Li²⁺ in a spherical cavity with a Robin wall: Temple and Lehmann bounds

In atomic units, H = −½∇² − 3/r acts in the 3D continuum region r < 0.25, with ∂ψ/∂r = −2ψ at r = 0.25. Enclose E, the lowest level with ℓ = 0. Levels are counted within that sector.

Bounds, including intermediate ones, are rounded outwards (lower ones down, upper ones up). Gaps and percentages come from the printed numbers.

If E < ρ ≤ E₂, the second level, then (H − E)(H − ρ) ≥ 0. That gives Temple's E ≥ ⟨H⟩ − variance/(ρ − ⟨H⟩) whenever ⟨H⟩ < ρ. A polynomial with one node whose local energy Hψ/ψ is proved to exceed 134 shows that E₂ does too. Take ρ = 134.

Put r = 0.25x and write the radial function as f(x). On 0 < x < 1,
  Hf = [−8x f″ − 16f′ − 12f]/x.
The measure is x² dx, and f needs f′(1) = −½f(1). The first three basis functions are
  f₁ = 3 − x,  Hf₁ = −20/x + 12
  f₂ = 5x − 3x²,  Hf₂ = −80/x + 84 + 36x
  f₃ = 7x² − 5x³,  Hf₃ = −336 + 396x + 60x²
i, j | ⟨fᵢ, fⱼ⟩ | ⟨fᵢ, Hfⱼ⟩ | ⟨Hfᵢ, Hfⱼ⟩
1, 1 | 17/10 | −43/3 | 208
1, 2 | 29/20 | −158/15 | 484
2, 2 | 9/7 | −11/15 | 9416/5
1, 3 | 131/105 | −41/5 | 408
2, 3 | 191/168 | 136/35 | 8916/5
3, 3 | 37/36 | 787/70 | 99312/35

Alone, f₁ has ⟨H⟩ = −430/51 ≈ −8.4314 and variance 51.26. Subtracting 51.26/142.4 ≈ 0.3600 gives E ≥ −8.792.
The 2×2 secular equation 233ε² − 30440ε − 281232 = 0 has roots −8.6642 and 139.31 (rounded up), so E ≤ −8.6642. Lehmann's vector, which maximizes the Temple bound, is near
  f = 4f₁ − f₂ = 12 − 9x + 3x²,
  Hf = −36 − 36x,
with ⟨H⟩ = −1701/197 ≈ −8.63452 and variance 4.7547. Subtracting 4.7547/142.63 ≈ 0.03334 gives E ≥ −8.6679.
The 3×3 secular equation ε³ − 616.574ε² + 61091.8ε + 576405 ≈ 0 has roots −8.6663, 135.93 and 489.32 (rounded up), so E ≤ −8.6663. Lehmann's vector is near
  f = 97f₁ − 24f₂ + 3f₃ = 291 − 217x + 93x² − 15x³,
  Hf = −20/x − 1860 + 324x + 180x²,
with ⟨H⟩ ≈ −8.66517 and variance 0.1782. Subtracting 0.1782/142.7 ≈ 0.00125 gives E ≥ −8.66642.

More polynomials close the gap, which is given relative to Δ = E₂ − E ≈ 144:
functions | Ritz upper | Temple with Ritz's vector | Lehmann lower | gap/Δ | seconds
1 | −8.43 | −8.80 | −8.80 | 0.0026 | 0.003
2 | −8.6642 | −8.6762 | −8.6679 | 2.6e-5 | 0.002
3 | −8.666383 | −8.666559 | −8.666415 | 2.2e-7 | 0.003
4 | −8.66639727 | −8.66639830 | −8.66639779 | 3.6e-9 | 0.004

At ρ = 134, raising the lower bound from −8.666415 to −8.66639779 closes 54% of the 3-function gap.

Local-energy bounds on the same level with ∂ψ/∂r = −σψ at r = 0.25:
σ | lower | upper
0 | −18.53 | −18.52
4 | −0.78 | −0.77
40 | 36.78 | 36.79
∞ (ψ = 0) | 48.62 | 48.63
The level crosses zero between σ = 4 and 40.